Second-order bounds on the π population of C13 in carbazole

Carbazole, C₁₂H₉N, has the SMILES c1ccc2c(c1)[nH]c1ccccc12, whose order numbers its heavy atoms. It is held planar, with these (y, z) in Å and their images under y → −y: C1 (−3.43, 0.25), C2 (−3.05, −1.11), C3 (−1.70, −1.47), C4 (−0.72, −0.46), C5 (−1.13, 0.90), C6 (−2.48, 1.27), N7 (0, 1.70). Hydrogens lie on the outer bisectors, with C–H = 1.09 Å and N–H = 1.01 Å. Ĥ is the Coulomb Hamiltonian of 14 π electrons (74 more are frozen) in 10 orbitals: π₁² π₂² π₃² π₄² π₅² π₆² π₇² of Hartree–Fock (RHF) in 6-31G, and the lowest 3 of the 6 virtual π combinations closest to the STO-3G space. Its rounded integrals define a finite-basis problem, not the continuum one. Energies are in Eh, with totals counted from E(RHF) = −513.945 Eh. The Fock levels are π₁ −0.593 (34% on N7), π₂ −0.486, π₃ −0.459 (30% on N7), π₄ −0.380 (17% each on C13 and C4), π₅ −0.340 (14% each on C12 and C3), π₆ −0.281, π₇ −0.281, π₈ 0.181 (16% each on C1 and C10), π₉ 0.225 (15% each on C5 and C8) and π₁₀ 0.267 (16% each on C5 and C8). Percentages are uncertified weights of orbitals on atoms and, below, of vectors in excitations i → a of the RHF determinant (only the largest are listed).

ψ is the lowest of 2510 ¹A₁ states (in C₂v), and A is the π population of C13, the number of electrons in its atomic orbital, averaged over its C₂v images. Operators are projected on these states. Atomic orbitals are the valence STO-3G functions, projected on all valence π orbitals, inactive ones included, and Löwdin-orthogonalized. Enclose ⟨A⟩ in ψ with a width quadratic in the error of the trial states φ: configuration interaction truncated by excitation rank. A sharp floor under the second level may be used. Bounds are rounded outwards. Widths are taken from the printed bounds; other table entries, intermediate steps and diagnostics use unrounded values.

As exceptions, shares of the width and ratios quoted in the text come from the printed numbers. The bound s on the sine of φ's angle to ψ is rounded up.

The one-electron matrix of A has the rounded eigenvalues 0 (×8), 0.174, 0.462. Filling the unrounded ones from either end with 7 pairs gives A₋ = 0 ≤ A ≤ A₊ = 1.28. The second ¹A₁ level (60% π₆ → π₈), rounded down, is β = 0.213. A verified Cholesky factorization of Ĥ − β plus a rank-one term proves that only ψ lies below it (this step needs the whole matrix, and is not timed below). Let E and a be the means in φ, r = (Ĥ − E)φ, σ = ‖r‖ and f = (A − a)φ. By Temple and Eckart, the sine of φ's angle to ψ is at most s = σ/√(σ² + (β − E)²).

For x ⊥ φ, subtracting [Ĥ, |x⟩⟨φ| − |φ⟩⟨x|] from A leaves ⟨A⟩ unchanged since ψ is an eigenstate (the hypervirial theorem). In φ, the mean becomes a′ = a − 2⟨r, x⟩ and the spread ρ = ‖f − Kx‖, where K is Ĥ − E projected off φ. Splitting ψ along and across φ then puts ⟨A⟩ between a′ ∓ 2sρ + s²(A∓ − a′ ∓ 2σ‖x‖), and solving Kx ≈ f removes the term linear in s.

CISDTQ has E = −0.0506 and σ = 0.008843, so s = 0.008843/√(0.008843² + 0.2636²) ≈ 0.0336. It has a = 1.05955, ‖f‖ = 0.2598 and ⟨r, f⟩ = −7.84×10⁻⁶. On f, K has mean 0.45949 and root mean square 0.47836, so the best multiple is x = (0.45949/0.47836²) f = 2.01 f, with ρ = 0.2598×√(1 − (0.45949/0.47836)²) ≈ 0.0722. With x minimizing ρ among m vectors f, Kf, …:
m | ms | ρ | ‖x‖ | a′ | 2sρ | lower | upper
0 | – | 0.260 | 0 | 1.05955 | 0.0174 | 1.040 | 1.078
1 | 19 | 0.0722 | 0.522 | 1.05958 | 0.00484 | 1.053 | 1.065
2 | 34 | 0.0303 | 0.593 | 1.05953 | 0.00203 | 1.0563 | 1.0619
4 | 55 | 0.0104 | 0.615 | 1.05958 | 0.000696 | 1.0576 | 1.0606
8 | 76 | 0.00160 | 0.621 | 1.05958 | 0.000107 | 1.0582 | 1.0600
16 | 110 | 1.15×10⁻⁵ | 0.621 | 1.05957 | 7.71×10⁻⁷ | 1.0583 | 1.0599

At m = 8 the bounds are 1.05958 − 0.000107 − 0.00112×(1.060 + 0.011) and 1.05958 + 0.000107 + 0.00112×(0.220 + 0.011). The two terms in ρ are then 12% of the width, against 92% at m = 0. The last x is 45% π₄ → π₈, 17% π₆ → π₈ and 15% π₃ → π₈, and its largest contributions to a′ − a are −1.1×10⁻⁵ (π₄ π₅² π₆² → π₈ π₉² π₁₀²), 8.9×10⁻⁶ (π₃ π₅² π₆² → π₈ π₉² π₁₀²) and 4.9×10⁻⁶ (π₁ π₅² π₆² → π₈ π₉² π₁₀²).

Diagonalization gives 1.05957, from which these errors are counted. Each row uses the first m within 15% of its best width (before clipping to A's range), and the last column divides its width by 0.00231, the distance from RHF's 1.06188 to the uncertified true 1.05957 (A₋ or A₊ marks a bound no better than that):
φ | dimension | σ | s | error of a | of the last a′ | width at m = 0 | m used | lower | upper | relative width
RHF | 1 | 0.206 | 0.696 | 0.0023 | 0.0041 | 1.2 | 2 | 0.3 | A₊ | 420
CISD | 133 | 0.0603 | 0.225 | −0.00057 | 0.00016 | 0.31 | 8 | 1.001 | 1.076 | 32
CISDT | 600 | 0.0507 | 0.190 | 0.00015 | 0.00013 | 0.25 | 8 | 1.018 | 1.071 | 23
CISDTQ | 1518 | 0.00884 | 0.0336 | −2.3×10⁻⁵ | 2.4×10⁻⁶ | 0.038 | 8 | 1.0582 | 1.0600 | 0.78
CISDTQ5 | 2256 | 0.00508 | 0.0193 | 1.2×10⁻⁶ | 8.4×10⁻⁷ | 0.021 | 16 | 1.05917 | 1.05966 | 0.21

From CISD to CISDTQ5, s falls 12-fold, the plain width 15-fold and the corrected one 150-fold. The RHF value, 1.061881, is first excluded by CISDTQ, and CISDTQ5 proves that correlation in this space lowers ⟨A⟩ by 0.00222 to 0.00272. Of the uncertified shift, −0.00231, changes of occupation (chiefly π₅ −0.035, π₆ −0.037, π₈ +0.041, π₉ +0.048 and π₁₀ +0.040) supply −0.00407. The other 0.00176 is off-diagonal, A_pq times the density matrix, with its largest terms from π₃–π₈ (2×0.0790×0.00735 ≈ 0.0012), π₃–π₆ (2×0.0521×0.0104 ≈ 0.0011) and π₆–π₈ (2×0.0630×0.00836 ≈ 0.0011).